Second-order bounds on the occupation of π₇ in indole-5,6-quinone

Indole-5,6-quinone, C₈H₅NO₂, has the SMILES O=C1C=C2C=CNC2=CC1=O, whose order numbers its heavy atoms. It is held planar, with these (y, z) in Å: O1 (−1.39, 3.18), C2 (−0.80, 2.12), C3 (−1.49, 0.83), C4 (−0.76, −0.33), C5 (−1.13, −1.73), C6 (0.02, −2.45), N7 (1.13, −1.62), C8 (0.73, −0.29), C9 (1.47, 0.84), C10 (0.78, 2.13), O11 (1.36, 3.20). Hydrogens lie on the outer bisectors, with C–H = 1.09 Å and N–H = 1.01 Å. Ĥ is the Coulomb Hamiltonian of 8 of its 12 valence π electrons (68 electrons in all are frozen) in 8 orbitals: π₃² π₄² π₅² π₆² of Hartree–Fock (RHF) in 6-31G, and the lowest 4 of the 5 virtual π combinations closest to the STO-3G space. Its rounded integrals define a finite-basis problem, not the continuum one. Energies are in Eh, with totals counted from E(RHF) = −509.758 Eh. The Fock levels are π₃ −0.514 (30% on O11), π₄ −0.437 (32% on C4), π₅ −0.408, π₆ −0.298 (24% on C3), π₇ 0.059 (15% on O1), π₈ 0.214, π₉ 0.256 (31% on C2) and π₁₀ 0.309 (27% on C5). Percentages are uncertified weights of orbitals on atoms and, below, of vectors in excitations i → a of the RHF determinant (only the largest are listed).

ψ is the lowest of 1764 ¹A′ states (in Cs), and A is the occupation of π₇, the number of electrons in that orbital. Operators are projected on these states. Enclose ⟨A⟩ in ψ with a width quadratic in the error of the trial states φ: configuration interaction truncated by excitation rank. A sharp floor under the second level may be used. Bounds are rounded outwards. Widths are taken from the printed bounds; other table entries, intermediate steps and diagnostics use unrounded values.

As exceptions, shares of the width and ratios quoted in the text come from the printed numbers. The bound s on the sine of φ's angle to ψ is rounded up.

The one-electron matrix of A has the rounded eigenvalues 0 (×7), 1. Filling the unrounded ones from either end with 4 pairs gives A₋ = 0 ≤ A ≤ A₊ = 2. The second ¹A′ level (87% π₆ → π₇), rounded down, is β = 0.134. A verified Cholesky factorization of Ĥ − β plus a rank-one term proves that only ψ lies below it (this step needs the whole matrix, and is not timed below). Let E and a be the means in φ, r = (Ĥ − E)φ, σ = ‖r‖ and f = (A − a)φ. By Temple and Eckart, the sine of φ's angle to ψ is at most s = σ/√(σ² + (β − E)²).

For x ⊥ φ, subtracting [Ĥ, |x⟩⟨φ| − |φ⟩⟨x|] from A leaves ⟨A⟩ unchanged since ψ is an eigenstate (the hypervirial theorem). In φ, the mean becomes a′ = a − 2⟨r, x⟩ and the spread ρ = ‖f − Kx‖, where K is Ĥ − E projected off φ. Splitting ψ along and across φ then puts ⟨A⟩ between a′ ∓ 2sρ + s²(A∓ − a′ ∓ 2σ‖x‖), and solving Kx ≈ f removes the term linear in s.

CISDTQ5 has E = −0.0681 and σ = 0.01174, so s = 0.01174/√(0.01174² + 0.2021²) < 0.0581. It has a = 0.10394, ‖f‖ = 0.3931 and ⟨r, f⟩ = 0. On f, K has mean 0.51299 and root mean square 0.56203, so the best multiple is x = (0.51299/0.56203²) f = 1.62 f, with ρ = 0.3931×√(1 − (0.51299/0.56203)²) ≈ 0.161. With x minimizing ρ among m vectors f, Kf, …:
m | ms | ρ | ‖x‖ | a′ | 2sρ | lower | upper
0 | – | 0.393 | 0 | 0.10394 | 0.0456 | 0.057 | 0.156
1 | 9 | 0.161 | 0.638 | 0.10394 | 0.0186 | 0.084 | 0.130
2 | 20 | 0.101 | 0.812 | 0.10458 | 0.0118 | 0.092 | 0.123
4 | 29 | 0.0341 | 1.00 | 0.10419 | 0.00396 | 0.099 | 0.115
8 | 40 | 0.00413 | 1.04 | 0.10425 | 0.000479 | 0.1033 | 0.1112
16 | 56 | 8.07×10⁻⁵ | 1.05 | 0.10426 | 9.37×10⁻⁶ | 0.1038 | 0.1108

At m = 8 the bounds are 0.10425 − 0.000479 − 0.00337×(0.104 + 0.025) and 0.10425 + 0.000479 + 0.00337×(1.896 + 0.025). The two terms in ρ are then 12% of the width, against 92% at m = 0. The last x is 47% π₆² → π₇², 11% π₄ π₆ → π₇² and 5.0% RHF, and its largest contributions to a′ − a are 3.2×10⁻⁵ (π₃² π₅² π₆² → π₇² π₈² π₁₀²), 2.1×10⁻⁵ (π₃² π₅² π₆² → π₇² π₈² π₉²) and 1.8×10⁻⁵ (π₃² π₄² π₆² → π₇² π₈² π₁₀²).

Diagonalization gives 0.104313, from which these errors are counted. Each row uses the first m within 15% of its best width, and the last column divides its width by 0.104, the distance from RHF's 0 to the uncertified true 0.104 (A₋ or A₊ marks a bound no better than that):
φ | dimension | σ | s | error of a | of the last a′ | width at m = 0 | m used | lower | upper | relative width
RHF | 1 | 0.219 | 0.853 | −0.10 | −0.10 | 1.5 | 0 | A₋ | 1.5 | 14
CISD | 153 | 0.0752 | 0.356 | −0.019 | −0.0051 | 0.59 | 8 | 0.06 | 0.37 | 3.0
CISDT | 569 | 0.0712 | 0.338 | −0.016 | −0.0044 | 0.56 | 8 | 0.07 | 0.34 | 2.6
CISDTQ | 1195 | 0.0135 | 0.0665 | −0.00051 | −7.0×10⁻⁵ | 0.12 | 8 | 0.103 | 0.114 | 0.11
CISDTQ5 | 1611 | 0.0117 | 0.0581 | −0.00037 | −5.2×10⁻⁵ | 0.099 | 8 | 0.1033 | 0.1112 | 0.076
CISDTQ56 | 1747 | 0.00105 | 0.00518 | −2.4×10⁻⁶ | −2.3×10⁻⁷ | 0.0083 | 16 | 0.104309 | 0.104365 | 0.00054

For RHF the commutator gains less than 15%. From CISD to CISDTQ56, s falls 69-fold, the plain width 71-fold and the corrected one 5500-fold. The largest changes of occupation from RHF are π₃ −0.040, π₅ −0.049, π₆ −0.091, π₇ +0.104 and π₈ +0.048 (uncertified).